A spin-1 Coulomb problem with Rashba coupling, in a Zeeman field

In effective atomic units, H = ½p² + 0.4(S_xp_y − S_yp_x) − 0.05S_z − 1/r, with spin-1 matrices S. Enclose E, the second level with J_z = L_z + S_z = 1 and even parity in z, in the 3D continuum.

Bounds, including intermediate ones, are rounded outwards (lower ones down, upper ones up). Gaps and percentages come from the printed numbers.

Without the attraction, H₀ has the lowest band ½p² − √((0.4p_y)² + (0.4p_x)² + 0.05²). At its minimum the spin makes an angle with the field whose cosine is 0.3125, and the energy is E₀ = −0.4²/2 − 0.05²/0.32 ≈ −0.08781.

Giving 0.275p² to the attraction puts its second level in this sector, n = 2, at −0.125/0.55. Then the band of H₀ − 0.275p² starts at −0.4²/0.9 − 0.45·0.05²/0.32 ≥ −0.1813. Together, E ≥ −0.4086.

To prove E ≥ ε, show that H − ε has at most one negative eigenvalue. For a share t of the kinetic energy, write H − ε = [t(p² + λ²)/2 − 1/r] + W. The bracket is diagonal in the Sturmians, which are Coulomb functions with the common exponent λ and ⟨1/r⟩ = 1. Its entries are tλn − 1, with n = radial nodes + ℓ + 1, so only the first few are negative. If W ≥ 0, then W ≥ WP(PWP)⁻¹PW for any projector P (Aronszajn), and with P on a few Sturmians that leaves a finite matrix.

Now P takes all Sturmians with n ≤ N. The upper bound is Rayleigh–Ritz's in the same shells, with its own λ, and both are checked in interval arithmetic.
N | functions | λ | t | lower | upper | gap/binding | seconds, given λ
2 | 3 | 0.75 | 0.51 | −0.311 | −0.175 | 0.87 | 0.009
3 | 7 | 0.75 | 0.43 | −0.270 | −0.221 | 0.31 | 0.009
5 | 19 | 0.75 | 0.389 | −0.24517 | −0.24324 | 0.012 | 0.01
7 | 37 | 0.75 | 0.387 | −0.244260 | −0.244207 | 3.4e-4 | 0.02
10 | 75 | 0.75 | 0.387 | −0.244238836 | −0.24423866 | 1.1e-6 | 0.02
14 | 147 | 0.75 | 0.38 | −0.244238774991 | −0.244238774932 | 3.8e-10 | 0.03
With E₀ = −0.0878125, the binding energy obeys 0.156426274932 ≤ E₀ − E ≤ 0.156426274991, and relative gaps use its lower end. The earlier lower bound falls short of the best upper one by 105% (shared kinetic energy).

Keeping only the lowest angular momenta, at N = 7 and the same λ, with t searched afresh:
max ℓ | its weight in ψ at N = 14 (uncertified) | lower | upper
0 | 0.6555 | −0.306 | −0.174
1 | 0.2489 | −0.277 | −0.222
2 | 0.0812 | −0.2506 | −0.2413
3 | 0.0114 | −0.2453 | −0.24348
4 | 0.0026 | −0.24438 | −0.24410

The best Ritz function's moments (uncertified) are ⟨1/r⟩ ≈ 0.272, ⟨r⟩ ≈ 4.80, ⟨S_xp_y − S_yp_x⟩ ≈ −0.384 and ⟨S_z⟩ ≈ 0.628.

Other levels, bounded the same way:
sector | level | lower | upper | level − E ≥ | ≤
J_z = 0, even in z | 1 | −0.64352 | −0.64351 | −0.39929 | −0.39927
J_z = 2, even in z | 1 | −0.28369 | −0.28368 | −0.03946 | −0.03944
J_z = −1, even in z | 1 | −0.54463 | −0.54462 | −0.30040 | −0.30038
J_z = 1, even in z | 1 | −0.62747 | −0.62746 | −0.38324 | −0.38322

Varying the Zeeman field:
Zeeman field | E₀ | binding at least | at most
0 | −0.08 | 0.13864 | 0.13865
0.025 | −0.08195 | 0.14769 | 0.14770
0.05 | −0.08781 | 0.15642 | 0.15643
0.1 | −0.11125 | 0.16789 | 0.16792
0.2 | −0.2 | 0.16213 | 0.16214
So the binding energy isn't monotonic in it.